Ising model on the NbO net, with J₁, J₂, J₄ and h

The infinite NbO net consists of the integer points (x, y, z) with one or two odd coordinates, with metric R² = x² + y² + z². Each site has a spin σ = ±1, and H = Σ J σᵢσⱼ − Σ h σᵢ, counting each pair once, with couplings labelled by symmetry class.

class | R² | example | pairs per site
1 | 1 | (1,0,0) to (1,1,0) | 2
2 | 2 | (1,0,0) to (0,1,0) | 4
4 | 4 | (0,1,0) to (2,1,0), a site at its midpoint | 2

Bound the ground-state energy per site, E₀, for (J₁, J₂, J₄, h) = (4, 2, 4, 15), (2, 2, 2, 19), (12, 11, 8, 80), (8, 6, 5, 10), (8, 3, 1, 1) and (3, 1, 1, 1).

With spatial averages M = ⟨σ⟩ and C = ⟨σᵢσⱼ⟩, the energy per site is E = 2J₁C₁ + 4J₂C₂ + 2J₄C₄ − hM. An inequality that holds in every state of a small cluster can be averaged over all the cluster's symmetry images. That makes it a linear constraint on these moments in any configuration, periodic or not. Below, a, b, c, … are the values on a cluster's sites, in order, and brackets give the classes of their pairs. Each step adds a constraint that the last optimum violates, and minimizes E again. The steps were picked from a wider search, with the final certificate known.

For (4, 2, 4, 15), E = −15M + 8C₁ + 8C₂ + 8C₄. Term by term, E ≥ −39 at the moments (M, C₁, C₂, C₄) = (1, −1, −1, −1).
On the pair a (0,1,0), b (2,1,0) [in class 4], L₁ = ⟨(1−a)(1−b)⟩ = 1 − 2M + C₄ ≥ 0. It was −2 at the last optimum; now linear programming gives E ≥ −24 at (0, −1, −1, −1).
On the straight row a (0,1,0), b (1,1,0), c (2,1,0) [ab, bc in class 1; ac in 4], ⟨(a+b+c)²⟩ = 3 + 4C₁ + 2C₄ ≥ 1, as the sum is odd, so L₂ = 1 + 2C₁ + C₄ ≥ 0. It was −2; now E ≥ −23 at (1, −1, −1, 1).
On (1,0,0), (1,1,0) [in class 1], L₃ = ⟨(1−a)(1−b)⟩ = 1 − 2M + C₁ ≥ 0. It was −2; now E ≥ −55/3 at (1/3, −1/3, −1, −1/3).
On (1,0,0), (0,1,0), (2,1,0) [ab, ac in 2; bc in 4], (a+b+c)² ≥ 1 gives L₄ = 1 + 2C₂ + C₄ ≥ 0. It was −4/3; now E ≥ −13 at (1/3, −1/3, −1/3, −1/3).
On a (1,0,0), b (0,1,0), c (1,1,0), d (2,1,0) [ac, bc, cd in 1; ab, ad in 2; bd in 4], ⟨(a+b+c+d−1)²⟩ = 5 − 8M + 6C₁ + 4C₂ + 2C₄ ≥ 1, so L₅ = 2 − 4M + 3C₁ + 2C₂ + C₄ ≥ 0. It was −4/3; now E ≥ −71/7 at (1/7, −1/7, −1/7, −5/7).
On the square a (1,0,0), b (0,1,0), c (2,1,0), d (1,2,0) [ab, ac, bd, cd in 2; ad, bc in 4], ⟨(a+b+c+d−1)²⟩ = 5 − 8M + 8C₂ + 4C₄ ≥ 1, so L₆ = 1 − 2M + 2C₂ + C₄ ≥ 0. It was −2/7; now E ≥ −47/5 at (1/5, −1/5, 0, −3/5).
The certificate is E + 47/5 = (21/10)L₁ + (19/10)L₂ + (7/5)L₅ + (13/5)L₆, in which no term is negative. From above, a search of periodic cells suggests σ = −1 only at (0,1,0), (1,1,0), (1,2,0), (0,5,0), (1,5,0), (0,0,1), (1,2,1), (0,3,1), (0,6,1), (1,6,1), (1,0,2), (0,1,3), (1,1,4), (0,0,5), (1,0,5), (1,0,6), (0,1,6), (0,1,7), with periods (2,0,2), (0,2,2), (4,4,−6) (42-site cell). Per cell 48 of 84, 84 of 168 and 72 of 84 pairs are antiparallel, and the moments are (1/7, −1/7, 0, −5/7), so −47/5 ≤ E₀ ≤ −9. The gap, (7/5)·(2/7) = 2/5, comes from L₅ = 2/7. The search did not close it.
Relative to the ordering energy (a uniformly random configuration’s energy minus this one’s), 9, the gap went 333%, 167%, 156%, 104%, 44%, 13%, 4.4%, and dropping one constraint widens it to 28% (L₁), 19% (L₂), 15% (L₅) or 13% (L₆). The simpler choice of σ = −1 only where x − 6y + z ≡ 0, 3, 4, 7, 8, 11 mod 14 (21-site cell) has moments (1/7, −1/7, 1/21, −5/7), so the certificate's nonzero terms are L₅ = 8/21 and L₆ = 2/21, and it lies (7/5)·(8/21) + (13/5)·(2/21) = 82/105 above the lower bound.

For (2, 2, 2, 19), E = −19M + 4C₁ + 8C₂ + 4C₄. With L₁ to L₆, E ≥ −11 at (1, 1, 0, 1).
On (1,0,0), (0,1,0) [in class 2], L₇ = ⟨(1−a)(1−b)⟩ = 1 − 2M + C₂ ≥ 0. It was −1; now E ≥ −19/2 at (1/2, 0, 0, 0).
On the centred square a (1,0,0), b (0,1,0), c (1,1,0), d (2,1,0), e (1,2,0) [ac, bc, cd, ce in 1; ab, ad, be, de in 2; ae, bd in 4], ⟨(a+b+c+d+e−2)²⟩ = 9 − 20M + 8C₁ + 8C₂ + 4C₄ ≥ 1, so L₈ = 2 − 5M + 2C₁ + 2C₂ + C₄ ≥ 0. It was −1/2; now E ≥ −17/2 at (1/2, 1/4, 0, 0).
The certificate is E + 17/2 = (5/4)L₁ + (3/4)L₆ + (5/2)L₇ + 2L₈. Take σ = −1 only at (1,1,0), (1,2,0), (3,2,0), (0,0,1), (3,0,1), (3,2,1), (1,1,2), (2,1,2), (2,3,2), (0,0,3), (0,3,3), (2,3,3), with periods (4,0,0), (0,4,0), (0,0,4) (48-site cell). Per cell 36 of 96, 96 of 192 and 48 of 96 pairs are antiparallel, which matches the optimum, so E₀ = −17/2.
Relative to the ordering energy, 17/2, the gap went 29%, 12%, 0, and dropping one constraint reopens it to 29% (L₁), 5.9% (L₆), 29% (L₇) or 12% (L₈). For general couplings the multipliers are (4J₄ + h − 3J₁ − 8J₂)/4 on L₁, (8J₂ + 4J₄ − J₁ − h)/4 on L₆, (h − 3J₁ − 4J₄)/2 on L₇ and J₁ on L₈. Varying h alone, the proof holds for 14 ≤ h ≤ 22. Below 14 the structure is beaten by σ = −1 only at (0,1,0), (1,0,1), (1,0,2), (0,1,3), with periods (2,0,0), (0,2,0), (0,0,4) (12-site cell), with moments (1/3, 0, −1/3, 1/3).

For (12, 11, 8, 80), E = −80M + 24C₁ + 44C₂ + 16C₄. With L₁ to L₈, E ≥ −188/5 at (1/5, −1/5, −3/5, 3/5).
On (1,0,0), (0,1,0), (0,0,1) [all pairs in class 2], (a+b+c)² ≥ 1 gives L₉ = 1 + 3C₂ ≥ 0. It was −4/5; now E ≥ −36 at (1/3, 0, −1/3, 1/3).
The certificate is E + 36 = 4L₆ + 6L₇ + 12L₈ + 2L₉. Take σ = −1 only at (0,1,0), (1,0,1), (1,0,2), (0,1,3), with periods (2,0,0), (0,2,0), (0,0,4) (12-site cell). Per cell 12 of 24, 32 of 48 and 8 of 24 pairs are antiparallel, which matches the optimum, so E₀ = −36.
Relative to the ordering energy, 36, the gap went 4.4%, 0, and dropping one constraint reopens it to 7.4% (L₆), 11% (L₇), 11% (L₈) or 4.4% (L₉). As C₁ = −(1/2)L₆ − (3/4)L₇ + (1/2)L₈ + (1/4)L₉, any configuration within ε of E₀ has −(1/8)ε ≤ C₁ ≤ (1/8)ε.

For (8, 6, 5, 10), E = −10M + 16C₁ + 24C₂ + 10C₄. With L₁ to L₉, E ≥ −50/3 at (0, −1/3, −1/3, −1/3).
On the sites of L₈, ⟨(a+b+c+d+e)²⟩ = 5 + 8C₁ + 8C₂ + 4C₄ ≥ 1, so L₁₀ = 1 + 2C₁ + 2C₂ + C₄ ≥ 0. It was −2/3; now E ≥ −188/15 at (1/5, −1/5, −1/3, 1/15).
The certificate is E + 188/15 = (6/5)L₅ + (13/5)L₆ + (4/3)L₉ + (31/5)L₁₀. Take σ = −1 only where x − 6y + 5z ≡ 0, 1, 3, 6, 9, 11, 12 mod 18 (27-site cell). Per cell 32 of 54, 68 of 108 and 30 of 54 pairs are antiparallel, and the moments are (5/27, −5/27, −7/27, −1/9), so −188/15 ≤ E₀ ≤ −328/27. The gap, (6/5)·(2/27) + (4/3)·(2/9) = 52/135, comes from L₅ = 2/27 and L₉ = 2/9. The search did not close it.
Relative to the ordering energy, 328/27, the gap went 37%, 3.2%, and dropping one constraint widens it to 9.8% (L₆), 15% (L₉) or 37% (L₁₀). Dropping just L₅ costs nothing. The simpler choice of σ = −1 only at (3,0,0), (5,0,0), (0,1,0), (1,2,0), (0,0,1), (1,0,1), (2,0,1), (0,3,2), (0,0,3), (0,1,3), with periods (1,1,1), (3,1,−3), (3,−3,1) (24-site cell) has moments (1/6, −1/6, −1/4, −1/6), so the certificate's nonzero terms are L₅ = 1/6 and L₉ = 1/4, and it lies (6/5)·(1/6) + (4/3)·(1/4) = 8/15 above the lower bound.

For (8, 3, 1, 1), E = −M + 16C₁ + 12C₂ + 2C₄. With L₁ to L₁₀, E ≥ −14 at (0, −1, 0, 1).
On (1,0,0), (0,1,0), (1,1,0) [ac, bc in 1; ab in 2], (a+b+c)² ≥ 1 gives L₁₁ = 1 + 2C₁ + C₂ ≥ 0. It was −1; now E ≥ −53/6 at (1/6, −1/3, −1/3, 1/3).
On the sites of L₈, ⟨(a+b+2c+d+e−1)²⟩ = 9 − 12M + 16C₁ + 8C₂ + 4C₄ ≥ 1, so L₁₂ = 2 − 3M + 4C₁ + 2C₂ + C₄ ≥ 0. It was −1/6; now E ≥ −79/9 at (1/9, −1/3, −1/3, 1/3).
The certificate is E + 79/9 = (7/9)L₉ + (5/3)L₁₀ + (17/3)L₁₁ + (1/3)L₁₂. Take σ = −1 only where 2x + 3y + z ≡ 1, 3 mod 6 (9-site cell). Per cell 12 of 18, 24 of 36 and 6 of 18 pairs are antiparallel, which matches the optimum, so E₀ = −79/9.
Relative to the ordering energy, 79/9, the gap went 59%, 0.63%, 0, and dropping one constraint reopens it to 14% (L₉), 13% (L₁₀), 56% (L₁₁) or 0.63% (L₁₂). For general couplings the multipliers are (12J₂ + h − 3J₁ − 6J₄)/9 on L₉, (6J₄ − h)/3 on L₁₀, (3J₁ − 6J₄ − h)/3 on L₁₁ and h/3 on L₁₂. Varying J₂ alone, the proof holds for J₂ ≥ 29/12. Below 29/12 the structure is beaten by σ = −1 only at (1,0,0), (0,1,0), (3,1,0), (1,2,0), (0,0,1), (2,0,1), (2,1,1), (1,2,1), (0,3,1), (0,1,2), (1,1,2), (1,0,3), with periods (2,2,2), (2,−2,2), (−2,2,2) (24-site cell), with moments (0, −1/2, 0, 0).

For (3, 1, 1, 1), E = −M + 6C₁ + 4C₂ + 2C₄. With L₁ to L₁₂, E ≥ −3 at (0, −1/2, 0, 0).
The certificate is E + 3 = (1/3)L₂ + (4/3)L₁₀ + (2/3)L₁₁ + (1/3)L₁₂. Take σ = −1 only at (1,0,0), (0,1,0), (3,1,0), (1,2,0), (0,0,1), (2,0,1), (2,1,1), (1,2,1), (0,3,1), (0,1,2), (1,1,2), (1,0,3), with periods (2,2,2), (2,−2,2), (−2,2,2) (24-site cell). Per cell 36 of 48, 48 of 96 and 24 of 48 pairs are antiparallel, which matches the optimum, so E₀ = −3.
Relative to the ordering energy, 3, dropping one constraint reopens the gap to 22% (L₂), 30% (L₁₀), 22% (L₁₁) or 4.2% (L₁₂). For general couplings the multipliers are (3J₁ − 12J₂ + 6J₄ − h)/6 on L₂, (12J₂ + 6J₄ − 3J₁ − h)/6 on L₁₀, (3J₁ − 6J₄ − h)/3 on L₁₁ and h/3 on L₁₂. Varying h alone, the proof holds for 0 ≤ h ≤ 3. Above 3 the structure is beaten by σ = −1 only at (3,0,0), (0,1,0), (2,1,0), (0,0,1), with periods (1,1,1), (1,−1,1), (−3,1,3) (9-site cell), with moments (1/9, −1/3, −2/9, 1/9).

The searches whose results were kept took 2 s.